Nine spin-polarized electrons in a three-dimensional parabolic dot

N = 9 spin-polarized electrons have H = Σ½(pᵢ² + rᵢ²) + ΣV(rᵢⱼ) on ℝ³, in oscillator units, with V = 10/r for each of 36 pair distances r. This is Hooke's atom with ω = 1/100 in atomic units. E is the ground-state energy.

Bounds are rounded outwards (lower ones down, upper ones up), and the constants in the tangent bound in the safe direction. Gaps come from the printed numbers.

Filling shells gives 1 × 1.5 + 3 × 2.5 + 5 × 3.5 = 26.5 for V = 0, of which 25 is internal. Keeping fractions x of the internal kinetic energy and y of the trap leaves 25√(xy).

Tangent: convexity in r² gives 1/r ≥ 3/(2 × 4.6) − r²/(2 × 4.6³). Over 36 pairs that uses 9 × 10/4.6³ ≤ 0.92464 of the trap, so E ≥ 1.5 + 25√0.07536 + 540/4.6, at least 125.75.

Pairs: give them 0.8 of the kinetic energy and 0.98 of the trap, as 1.6p²/9 + 0.98r²/18 + 10/r each. Its levels are certified to be at least 3.5146 in odd states. So E ≥ 1.5 + 25√(0.2 × 0.02) + 36 × 3.5146 ≥ 129.60. Giving them everything, as Hall and Post do, yields 129.81, which is better.

Onsager: centre a countercharge 9 on the centre of mass, ρ = 0, filling a ball of radius 4.6. Its potential is at least 13.5(1 − ρ²/63.48)/4.6, and its self-energy is 48.6/4.6. Spreading each electron in a ball of radius 4.6/∛9 costs at most 0.9∛9/4.6. As field energy is positive, ΣV + 0.92463 × ½Σρᵢ² ≥ 10 × (15.848 − 3.663) up to rounding, so E ≥ 1.5 + 25√0.07537 + 121.850, at least 130.21.

From above, average the C(6, 5) determinants of least quanta at internal frequency Ω. By relative quanta q, with 1/r in units of √(Ω/2π):
q | pairs | ⟨1/r⟩ | product
1 | 99/4 | 4/3 | 33.000
3 | 45/4 | 1 | 11.250
The sum is 44.250, so the energy is 1.5 + 12.5(Ω + 1/Ω) + 176.532√Ω, and Ω = 0.26 gives E ≤ 142.85.

Relative to the shift 142.85 − 26.5, the gaps are 15% for the tangent, 11% for pairs and 11% for Onsager, so 130.21 ≤ E ≤ 142.85.

For other N:
N | free | tangent point | tangent bound | radius | Onsager | Ω | upper
4 | 9 | 3.6 | 29.33 | 3.6 | 28.45 | 0.35 | 32.41
8 | 23 | 4.45 | 102.40 | 4.45 | 105.10 | 0.27 | 116.09
10 | 30 | 4.75 | 150.97 | 4.75 | 157.52 | 0.25 | 171.78
18 | 66 | 5.75 | 415.50 | 5.75 | 449.66 | 0.2 | 479.84